A strict-correlation bound on the ground state of five electrons hopping on 7 sites of a square lattice

A finite lattice model has five spin-½ electrons, at most two per site. The sites are A (0,0), B (1,0), C (2,0), D (3,0), E (1,1), F (2,1), G (3,1):

  A B C D
    E F G

The Coulomb pair energy 100/r is rounded to w = 100, 71, 50, 45, 33, 32 at squared distances r² = 1, 2, 4, 5, 9, 10. A pair on one site has w = 300. An attraction −w to D (−300 on the site itself) gives the rounded site energies v = A −33, B −50, C −100, D −300, E −45, F −71, G −100. With n_i counting the particles on site i, the Hamiltonian is Ĥ = T + Σ v_i n_i + W, where W is the total repulsion and T hops with amplitude −t = −15 along the bonds AB, BC, BE, CD, CF, DG, EF, FG. E₀ is its lowest eigenvalue.

Bounds are rounded outwards (lower ones down, upper ones up). Gaps come from the printed numbers.

The pair energies are
    A   B   C   D   E   F   G
A 300 100  50  33  71  45  32
B     300 100  50 100  71  45
C         300 100  71 100  71
D             300  45  71 100
E                 300 100  50
F                     300 100
G                         300

Upper bounds. Without hopping, the best configuration (list of occupied sites) is ADDEG, with repulsion 33 + 33 + 71 + 32 + 300 + 45 + 100 + 45 + 100 + 50 = 809 and site energy −778, so E₀ ≤ 31. A trial vector from diagonalizing 735 states of least |S_z| gives E₀ ≤ −4.62, with ⟨n⟩ = A 0.96, B 0.19, C 0.32, D 1.68, E 0.79, F 0.15, G 0.91. Gaps are relative to the 35.62 that hopping gains.

Lower bounds. For any potential u, Ĥ = (T + Σ (v_i + u_i) n_i) + (W − Σ u_i n_i). The first part describes free fermions, and is at least the sum of its lowest filled levels, which are rounded down here. The second is classical, and is at least its minimum over the 266 configurations.
1. Take u = 0. The filled levels sum to −2·302.26 − 2·112.63 − 101.91 = −931.69. The classical minimum is 623, at ACDEG. So E₀ ≥ −308.69 (gap 854%).
2. Take u = −v, which leaves bare hopping. The filled levels sum to −2·37.11 − 2·18.79 − 8.39 = −120.19. The classical minimum is 809 − 778 = 31, at ADDEG. So E₀ ≥ −89.19 (gap 237%).
3. Take the mean field of the trial occupations, Σ_{j≠i} w_ij ⟨n_j⟩ + 150⟨n_i⟩, rounded and shifted: u = (0, 45, 93, 136, 38, 74, 95). The filled levels sum to −2·166.86 − 2·43.42 − 29.34 = −449.90. The classical minimum is 623 − 362 = 261, at ACDEG. So E₀ ≥ −188.90 (gap 517%).
4. Maximize over u, which is Kohn–Sham theory with the strictly correlated functional, and round: u = (0, 50, 71, 252, 25, 63, 68). The filled levels sum to −2·66.36 − 2·44.02 − 34.28 = −255.04. The classical minimum is 824 − 617 = 207, at ABDDF (tied with ACDEG). So E₀ ≥ −48.04 (gap 122%).

Before u is rounded, mixtures of the free ground states and of the classical minima share one density, A 1.00, B 0.43, C 0.57, D 1.43, E 0.57, F 0.43, G 0.57 (uncertified). The determinant of the filled levels is itself a trial state, with energy at most 124.0, which is worse than not hopping at all. The gap of 43.42 has two sources: the trial vector lies 30.48 above step 4's sum of levels and 12.94 above its classical minimum. Eight of the vector's likeliest configurations are
configuration | repulsion W | Σu | W − Σu above its minimum | probability
ADDEG | 809 | 597 | 5 | 0.441
ACDEG | 623 | 416 | 0 | 0.238
ABDDG | 843 | 622 | 14 | 0.083
ADDEF | 814 | 592 | 15 | 0.047
ADDFG | 885 | 635 | 43 | 0.031
ABDDF | 824 | 617 | 0 | 0.026
BDDEG | 885 | 647 | 31 | 0.024
ABCDG | 681 | 441 | 33 | 0.022

Changing the hopping, with u optimized anew and each gap relative to that hopping's gain:
t | E₀ ≥, with u = 0 | E₀ ≥, best u | E₀ ≤ | gap
2 | −277.7 | 28.64 | 30.04 | 146%
5 | −281.2 | 16.87 | 25.50 | 157%
15 | −308.7 | −48.04 | −4.62 | 122%
20 | −328.6 | −82.71 | −25.20 | 102%
50 | −488.4 | −297.93 | −198.24 | 43%
200 | −1561.4 | −1455.17 | −1295.61 | 12%